Error bounds on the dipole moment μ_z of diketene

Diketene, C₄H₄O₂, has the SMILES C=C1CC(=O)O1, whose order numbers its heavy atoms. The conformer taken has these (x, y, z) in Å and their images under x → −x: C1 (0, 0.61, −1.69), C2 (0, 0.30, −0.40), C3 (0, −0.91, 0.50), C4 (0, 0.16, 1.60), O5 (0, 0.23, 2.79), O6 (0, 1.21, 0.68), H on C1 (0, 1.64, −2.02), H on C1 (0, −0.17, −2.44), H on C3 (−0.89, −1.54, 0.48). Ĥ is the Coulomb Hamiltonian of 32 electrons (12 more are frozen) in 17 orbitals: 7a′² 8a′² 9a′² 10a′² 11a′² 12a′² 13a′² 1a″² 14a′² 15a′² 16a′² 2a″² 17a′² 3a″² 18a′² 4a″² of Hartree–Fock (RHF) in cc-pVDZ, and the lowest of the 12 virtual combinations closest to the STO-3G space. Its rounded integrals define a finite-basis problem, not the continuum one. Energies are in mEh, with totals counted from E(RHF) = −303.508 Eh. The Fock levels are 7a′ −1488 (48% on O6), 8a′ −1401 (53% on O5), 9a′ −1081 (29% on C3), 10a′ −1025 (27% on C1), 11a′ −819 (28% on O6), 12a′ −767, 13a′ −702 (30% on O5), 1a″ −689, 14a′ −689, 15a′ −606 (37% on C1), 16a′ −594 (26% on O5), 2a″ −580, 17a′ −529 (31% on O6), 3a″ −520 (53% on O5), 18a′ −457 (59% on O5), 4a″ −373 (50% on C1) and 5a″ 235 (60% on C4). Percentages are uncertified weights of orbitals on atoms and, below, of vectors in excitations i → a of the RHF determinant (only the largest are listed).

ψ is the lowest of 93 ¹A′ states (in Cs), and A is the dipole moment μ_z, Σqz over all charges q, about the centre of nuclear charge (in D). Operators are projected on these states. Enclose ⟨A⟩ in ψ from the means E, a and standard deviations σ, Δ of Ĥ, A in trial states φ: Ritz vectors in the Hartree–Fock determinant's Krylov spaces. A sharp floor under the second level may be used. Bounds are rounded outwards. Widths are taken from the printed bounds; other table entries, intermediate steps and diagnostics use unrounded values.

As an exception, ratios quoted in the text come from the printed numbers. Bounds on sin θ and the margin after ± are rounded up, and the worst-case cos θ down.

The one-electron matrix of A has the rounded eigenvalues −12.2, −10.58, −10.21, −8.25, −4.89, −2.74, −2.55, −0.67, −0.42, 0.35, 0.37, 1.56, 2.92, 7.59, 7.99, 11.65, 13.36, and the frozen electrons add −1.57. Filling the unrounded ones from either end with 16 pairs gives A₋ = −41.8 ≤ A ≤ A₊ = 9.4. Shell by shell, RHF gives −1.572 (frozen electrons) − 2×2.412 (7a′) − 2×7.139 (8a′) + 2×2.719 (9a′) + 2×4.691 (10a′) + 2×1.366 (11a′) + 2×0.240 (12a′) − 2×2.703 (13a′) − 2×1.121 (1a″) + 2×0.176 (14a′) + 2×7.077 (15a′) − 2×0.408 (16a′) − 2×0.966 (2a″) + 2×3.425 (17a′) − 2×5.866 (3a″) − 2×6.225 (18a′) + 2×6.339 (4a″) ≈ −3.19. The determinant's Δ² = 2×2.41² (3a″ → 5a″) + 2×1.46² (4a″ → 5a″) + 2×0.703² (2a″ → 5a″) + … ≈ 4.10², and its σ² = 164² is 41% 3a″² → 5a″², 11% 1a″ 3a″ → 5a″² and 8.2% 1a″² → 5a″². The second ¹A′ level (86% 4a″ → 5a″), rounded down, is β = 392. A verified Cholesky factorization of Ĥ − β plus a rank-one term proves that only ψ lies below it (this step needs the whole matrix, and is not timed below).

Write ψ = φ cos θ + χ sin θ, with χ ⊥ φ. Any admixture of levels above β adds to the spread of φ's energy, so (Temple, Eckart) tan θ ≤ σ/(β − E), which for Krylov 2 is 74.08/(392 + 20.3): at worst, sin θ = 0.1769 and cos θ = 0.9842. If B ⪰ 0 has mean b in φ, Cauchy–Schwarz gives ⟨B⟩ ≥ ⟨ψ|B|φ⟩²/b ≥ (b cos θ − Δ sin θ)²/b for a positive bracket (Weinhold). Here a = −3.12 and Δ = 3.851. For B = A + 41.8 the bracket is 38.68×0.9842 − 3.851×0.1769 = 37.39, so ⟨A⟩ ≥ −41.8 + 37.39²/38.68 ≈ −5.7. For B = 9.4 − A the bracket is 12.52×0.9842 − 3.851×0.1769 = 11.64, so ⟨A⟩ ≤ 9.4 − 11.64²/12.52 ≈ −1.4. Without Δ, the bound a ± (A₊ − A₋) sin θ = −3.12 ± 9.06 is 4.2 times as wide.

The same steps for each trial state, with the milliseconds taken to find it, give:
φ | dimension | ms | E | σ | a | Δ | sin θ ≤ | lower | upper
RHF | 1 | <0.1 | 0.0 | 164 | −3.19 | 4.10 | 0.387 | −11.9 | 1.5
Krylov 2 | 2 | 0.4 | −20.3 | 74.1 | −3.12 | 3.85 | 0.177 | −5.7 | −1.4
Krylov 4 | 4 | 0.7 | −23.8 | 17.8 | −2.91 | 3.77 | 0.0428 | −3.31 | −2.57
Krylov 6 | 6 | 1 | −24.1 | 2.64 | −2.792 | 3.77 | 0.00636 | −2.842 | −2.743
Krylov 8 | 8 | 1 | −24.1 | 0.669 | −2.780 | 3.77 | 0.00161 | −2.793 | −2.767
Krylov 12 | 12 | 2 | −24.1 | 0.0298 | −2.7779 | 3.77 | 7.17×10⁻⁵ | −2.7785 | −2.7773

The RHF value, −3.18591, is first excluded by Krylov 6, and Krylov 12 proves that correlation in this space raises ⟨A⟩ by 0.4074 to 0.4087 D. ⟨A⟩ is negative, as Krylov 2 is the first to prove. The width at Krylov 12 is 0.29% of 0.408, the distance from RHF's −3.186 to the uncertified true −2.778.

Diagonalization (uncertified) gives E₀ = −24.09 and ⟨A⟩ = −2.77792, and locates the slack. For some of the trial states, the table compares the bound on sin θ that an exact E₀ would allow with the true value, and then shows what the error χ is made of and how much it changes ⟨A⟩:
φ | E − E₀ | Eckart's √((E − E₀)/(β − E₀)) | true sin θ | χ | cosine of χ and (A − a)φ | linear term, sin 2θ ⟨χ, Aφ⟩ | ⟨A⟩ − a
Krylov 2 | 3.7 | 0.095 | 0.065 | 57% doubles | 0.67 | 0.34 | 0.34
Krylov 4 | 0.27 | 0.026 | 0.020 | 91% singles | 0.90 | 0.14 | 0.14
Krylov 6 | 0.0065 | 0.0040 | 0.0030 | 67% singles | 0.61 | 0.014 | 0.014
Krylov 8 | 0.00041 | 0.0010 | 0.00081 | 82% singles | 0.35 | 0.0022 | 0.0022

At Krylov 4, the bound on sin θ is 2.1 times the truth: it allows for an error only 416 above E₀, while the root-mean-square excitation is 886.

With Krylov 12's sin θ ≤ 7.17×10⁻⁵, other observables are bounded too:
observable | range | RHF | a | Δ | lower | upper
spatial extent, Σr² over the 32 active electrons, about the centre of nuclear charge (in a₀²) | [379.3, 435.1] | 419.0188 | 418.2566 | 7.12 | 418.2556 | 418.2577
electron repulsion, Σ1/r_ij over pairs of the 32 active electrons (in Eh) | [142.55, 152.09] | 144.623 | 144.60943 | 0.674 | 144.60933 | 144.60953

Varying C4–O5 (moving its two sides rigidly), with new orbitals, Krylov 12 gives:
C4–O5 | β − E | σ | sin θ ≤ | range | a | Δ | lower | upper
1.00 Å | 449 | 0.0301 | 6.70×10⁻⁵ | [−14.9, 34.8] | −1.5653 | 3.87 | −1.5659 | −1.5648
1.19 Å | 416 | 0.0298 | 7.17×10⁻⁵ | [−41.8, 9.4] | −2.7779 | 3.77 | −2.7785 | −2.7773
1.40 Å | 327 | 0.0693 | 0.000212 | [−43.2, 9.5] | −4.0414 | 4.34 | −4.0433 | −4.0396
1.60 Å | 248 | 0.117 | 0.000471 | [−43.2, 10.8] | −5.3528 | 4.67 | −5.3573 | −5.3484
1.90 Å | 296 | 0.0525 | 0.000178 | [−41.3, 14.5] | −6.0617 | 3.52 | −6.0630 | −6.0604

So ⟨A⟩ falls at each step from 1.00 Å to 1.90 Å.